A two-electron quantum dot, between two solvable couplings

Two electrons in ℝ² have H = ½(p₁² + p₂² + r₁² + r₂²) + V in oscillator units, with V = 18/r at distance r. In effective atomic units that is ω = 1/324. E is the lowest level with relative angular momentum 3 (a triplet) and an unexcited centre of mass.

Bounds are rounded outwards (lower ones down, upper ones up), and λ's fraction of the way between the solvable couplings is rounded down. Relative errors come from the printed numbers.

Write the state as f(r) times the free r³ exp(−r²/4). On f, H = 5 + K + V, and means ⟨…⟩ have the weight r⁷ exp(−r²/2). Here Krᵏ = k rᵏ − k(k + 6) rᵏ⁻². With V = λ/r and ε = E − 5, f = Σcₖrᵏ needs k(k + 6)cₖ = λcₖ₋₁ + (k − 2 − ε)cₖ₋₂, with c₀ = 1.

To end at degree 5 the series needs ε = 5, and then c₁ = (1/7)λ, c₂ = −5/16 + (1/112)λ², c₃ = −(11/336)λ + (1/3024)λ³, c₄ = 3/128 − (1/672)λ² + (1/120960)λ⁴, c₅ = (239/147840)λ − (13/332640)λ³ + (1/6652800)λ⁵ and c₆ = −1/3072 + (17/394240)λ² − (1/1520640)λ⁴ + (1/479001600)λ⁶. The largest zero of c₆, λ ≈ 15.06836, gives the nodeless ground state f ≈ 1 + 2.153r + 1.715r² + 0.6381r³ + 0.1118r⁴ + 0.007417r⁵.

To end at degree 6 the series needs ε = 6, and then c₁ = (1/7)λ, c₂ = −3/8 + (1/112)λ², c₃ = −(61/1512)λ + (1/3024)λ³, c₄ = 3/80 − (23/12096)λ² + (1/120960)λ⁴, c₅ = (799/277200)λ − (1/19008)λ³ + (1/6652800)λ⁵, c₆ = −1/960 + (11119/119750400)λ² − (23/23950080)λ⁴ + (1/479001600)λ⁶ and c₇ = −(4351/100900800)λ + (17419/10897286400)λ³ − (19/1556755200)λ⁵ + (1/43589145600)λ⁷. The largest zero of c₇, λ ≈ 18.61821, gives likewise f ≈ 1 + 2.660r + 2.720r² + 1.383r³ + 0.3718r⁴ + 0.05040r⁵ + 0.002707r⁶.

ε(λ) is concave, being a minimum of linear functions, and λ = 18 lies at least 0.82584 of the way from 15.06836 to 18.61821, so ε ≥ 5 + 0.82584 ≥ 5.8258. The two exact states, used as trial states, give the tangents 5 + 2.93164 × 0.288687 ≤ 5.84633 and 6 − 0.61821 × 0.275109 ≤ 5.82993, whose slopes are their means of 1/r. The chord can be rescaled. Give the first problem 0.18 of the relative kinetic energy and 0.151 of the trap, and the second the rest. They use 15.06836(0.18³ × 0.151)^¼ + 18.61821(0.82³ × 0.849)^¼ ≈ 17.9959 of λ, so ε ≥ 9√(0.18 × 0.151) + 10√(0.82 × 0.849) − 4 ≥ 5.8275.

At λ = 18 itself, take ε = 5.824, the best from a scan, and stop at degree 6, working with exact coefficients and rounding only for display:
f ≈ 1 + (18/7)r + 2.5289r² + 1.2265r³ + 0.31016r⁴ + 0.038531r⁵ + 0.0017756r⁶
(K + V − 5.824)f ≈ 0.0002108r⁵ + 0.0003125r⁶.
Both are positive, so Barta gives ε ≥ 5.824.
With 5.947 and degree 5:
f ≈ 1 + (18/7)r + 2.5212r² + 1.2096r³ + 0.29556r⁴ + 0.031914r⁵
(K + V − 5.947)f ≈ −0.0009993r⁴ − 0.03022r⁵.
Their signs differ everywhere, so the mean energy is lower and ε ≤ 5.947.

⟨Krᵏ⟩ = 0 and ⟨r⟩ = μ = (35/16)√(π/2) ≈ 2.741625 give ⟨r²⟩ = 8, ⟨r³⟩ = 9μ, ⟨r⁴⟩ = 80, ⟨r⁵⟩ = 99μ, ⟨r⁶⟩ = 960, ⟨r⁷⟩ = 1287μ and ⟨r⁸⟩ = 13440, and so on. So Barta's unrounded f has ⟨f²⟩ ≈ 15112, mean 5.824 + 0.00525029 and variance 5.92×10⁻⁶. The series ends at degree 7 with one change of sign at λ ≈ 15.67, where the second level is therefore at least 7, and it rises with λ, so Temple subtracts 5.92×10⁻⁶/(7 − 5.82925029).

Against the estimate ε ≈ 5.82924704 from 14 powers:
method | ε | relative error
chord | ≥ 5.8258 | 0.059%
rescaled chord | ≥ 5.8275 | 0.030%
series of degree 6 | ≥ 5.824 | 0.090%
Temple | ≥ 5.8292452 | 3.2×10⁻⁵%
better tangent | ≤ 5.82993 | 0.012%
series of degree 5 | ≤ 5.947 | 2.0%
mean of Barta's f | ≤ 5.8292503 | 5.6×10⁻⁵%
Hence 10.8292452 ≤ E ≤ 10.8292503.